Temple and Schur bounds for Cu₃Ni₂ as a 5-site fragment of the triangular lattice

Sites 1, 2, 5 are Cu²⁺ (s = 1/2); sites 3, 4 are Ni²⁺ (s = 1). H = Σ J Sᵢ·Sⱼ over 6 bonds (model values, cm⁻¹):
J = 40 on 1–2, 3–5, 4–5
J = 20 on 2–3, 2–4
J = −8 on 3–4
Bound E(S), the lowest energy of total spin S, and find the ground state's spin.

Bounds are rounded outwards (lower ones down, upper ones up), and the terms of Schur's sum are rounded up. Errors and differences come from the printed numbers.

With S(…) summing spins, H is H₀ = −8 S₃·S₄ + 40 S(3,4)·S₅ + 20 S(1,3,4,5)·S₂ plus V = 20 S₁·S₂ − 20 S₂·S₅. If S(3,4), S(3,4,5) and S(1,3,4,5) have spins a, b and c, H₀ has Kambe's levels ε = −24 a(a+1) + 20 b(b+1) − 10 c(c+1) + 10 S(S+1) − 6.5. Piece by piece,
  20 S₁·S₂ ≥ −20×(1/2)×(1/2 + 1) = −15
  −20 S₂·S₅ ≥ −20×(1/2)×(1/2) = −5
So V ≥ −15 − 5 = −20.

By Weyl, a sector's nth level is at least its nth ε − 20; ρ is this bound for n = 2. Its first Kambe state has ⟨H⟩ = η ≥ E, where each bond of V adds J × projection factors × the dot product of the groups it joins. V's squared elements w to other states follow from 6j symbols, and only nonzero ones are listed. Temple gives E ≥ η − Σw/(ρ − η) if η < ρ. The Schur complement gives E ≥ L if L < ρ and Σ w/(ε − 20 − L) ≤ η − L.

S = 3/2, 7 multiplets: (a, b, c) = (2, 3/2, 2) at ε = −98, (2, 3/2, 1) at −58, (1, 1/2, 1) at −22, (1, 3/2, 2) at −2, …
  η = −98 + 20×(1/4)×(−3/2) − 20×(−3/20)×(−3/2) = −110, and ρ = −78.
  To (2, 3/2, 1) at −58: w = (5×20 − 20)²×3/320 = 60
  To (2, 5/2, 2) at 2: w = 20²×3/200 = 6
  Temple: E ≥ −110 − 66/32 ≥ −112.07.
  Schur: L = −111.84 works, as 60/33.84 + 6/93.84 ≤ 1.774 + 0.064 = 1.838 ≤ 1.84.

S = 1/2, 6 multiplets: (a, b, c) = (2, 3/2, 1) at ε = −88, (1, 1/2, 1) at −52, (1, 1/2, 0) at −32, (0, 1/2, 1) at −4, …
  η = −88 + 20×(−1/4)×(−1) − 20×(−1/4)×(−1) = −88, and ρ = −72.
  Every w vanishes, so E = η.

Diagonalization certifies −111.24556 ≤ E(3/2) ≤ −111.24555. Errors from that upper end, relative to η − E ≈ −110 + 111.24555 = 1.24555, with Schur and Ritz keeping the lowest Kambe states exactly:
  Weyl: ≥ −118 (542%)
  Temple: ≥ −112.07 (66%)
  1 state: ≥ −111.84 (48%), ≤ −110 (100%)
  2 to 3 states: ≥ −111.287 (3.3%), ≤ −111.12 (10%)
  5 states: ≥ −111.24556 (<0.01%), ≤ −111.24555 (<0.01%)
Second-order perturbation theory, −110 − 60/40 − 6/100 ≈ −111.56, is too low by 25% of η − E.

For other spins Weyl gives E(5/2) ≥ −68 from (2, 3/2, 2), E(7/2) ≥ 42 from (2, 5/2, 3). So S = 3/2 is lowest, by between −88 + 111.24555 = 23.24555 and −88 + 111.24556 = 23.24556 cm⁻¹.